Certified correlations of the spin-1 Heisenberg J₁–J₂ chain with three-site exchange

Each site n ∈ ℤ has a spin Sₙ of length 1 (ħ = 1), and

H = Σₙ [Sₙ·Sₙ₊₁ + Sₙ·Sₙ₊₂ + 0.25 {Sₙ·Sₙ₊₁, Sₙ₊₁·Sₙ₊₂}],

where braces are an anticommutator. Bound the mean of O = Sₙ·Sₙ₊₁, averaged over n, in every ground state, and then other correlations.

Bounds are rounded outwards (lower ones down, upper ones up). Widths come from the printed bounds.

The spectrum of O runs from −2 to 1. A matrix-product state of bond dimension χ = 48 has energy at most U = −2.0331 per site. A ground state of H is a trial state for H + tΣₙO, so if that operator's energy is at least L(t), then t⟨O⟩ ≥ L(t) − U.

For t = 1, that operator is the sum of the translates of

K = 0.3 S₁·S₂ + 0.7 S₂·S₃ + 0.7 S₃·S₄ + 0.3 S₄·S₅ + 0.4 S₁·S₃ + 0.2 S₂·S₄ + 0.4 S₃·S₅ + 0.1 {S₁·S₂, S₂·S₃} + 0.05 {S₂·S₃, S₃·S₄} + 0.1 {S₃·S₄, S₄·S₅}.

The lowest sectors of K begin at −2.510 for total spin 1, −2.318 for 2 and −2.341 for 3. So ⟨O⟩ ≥ (−2.510 + 2.0331)/1 ≥ −0.477.

For t = −2, take

K = −0.18 S₁·S₂ − 0.32 S₂·S₃ − 0.32 S₃·S₄ − 0.18 S₄·S₅ + 0.62 S₁·S₃ − 0.24 S₂·S₄ + 0.62 S₃·S₅ + 0.02 {S₁·S₂, S₂·S₃} + 0.21 {S₂·S₃, S₃·S₄} + 0.02 {S₃·S₄, S₄·S₅}.

The lowest sectors of K begin at −2.052 for total spin 0, −2.08401 for 1 and −2.065 for 2. So ⟨O⟩ ≤ (−2.085 + 2.0331)/(−2) ≤ 0.026.

Averaged over translations, any state's density matrix on S₁…S₆ has equal marginals on its first and last five spins. Minimizing the energy over all such matrices, at round values of t picked with hindsight from the optimization below, gives:

t | L(t) | ⟨O⟩
−2 | −2.063 | ≤ 0.015
−1 | −2.047 | ≤ 0.014
−0.5 | −2.080 | ≤ 0.094
0.5 | −2.275 | ≥ −0.484
1 | −2.456 | ≥ −0.423
2 | −3.066 | ≥ −0.517

With t optimized for each side, and shown rounded, the interval closes as follows. Each row rests on separate certificates, which are not printed. Widths are fractions of the operator's spectral range.

cluster | L(0) | best t (lower, upper) | ⟨O⟩ | width | time
S₁S₂S₃ | −2.712 | 1.5, −3.8646 | −0.645 to 0.168 | 27% | 0.07 s
S₁…S₄ | −2.712 | 2.5, −4.2387 | −0.587 to 0.156 | 25% | 0.1 s
S₁…S₅ | −2.172 | 1.11, −1.48 | −0.439 to 0.014 | 15% | 0.2 s
S₁…S₆ | −2.151 | 0.98, −1.37 | −0.423 to 0.007 | 14% | 0.4 s

Without any U, S₁…S₆ allows −1.437 to 1; with U = −1.49999 (χ = 1), −0.779 to 0.215; with U = −1.812 (χ = 2), −0.597 to 0.115; with U = −1.99 (χ = 4), −0.463 to 0.035; with U = −2.011 (χ = 8), −0.444 to 0.022.

The same method bounds other means. The last two columns, from the density matrix that gives L(0) and from the trial state, are uncertified.

operator | spectral range | proved on S₁…S₆ | width | at L(0) | trial state
Sₙ·Sₙ₊₁ | 3 | −0.423 to 0.007 | 14% | −0.192 | −0.234
Sₙ·Sₙ₊₂ | 3 | −1.498 to −1.005 | 16% | −1.343 | −1.201
{Sₙ·Sₙ₊₁, Sₙ₊₁·Sₙ₊₂} | 7 | −2.626 to −1.662 | 14% | −2.462 | −2.394
(Sₙ·Sₙ₊₁)² | 3 | 1.337 to 2.041 | 23% | 1.677 | 1.721
Sₙ·Sₙ₊₃ | 3 | −0.111 to 0.552 | 22% | 0.134 | 0.120
Sₙ·Sₙ₊₄ | 3 | 0.393 to 1 | 20% | 0.918 | 0.713

These averages over n have consequences. The spins Sₙ and Sₙ₊₂ are entangled for at least some n, as −1.005 < −1, the limit for separable states. The signs of ⟨Sₙ·Sₙ₊₁⟩ and ⟨Sₙ·Sₙ₊₃⟩ stay open.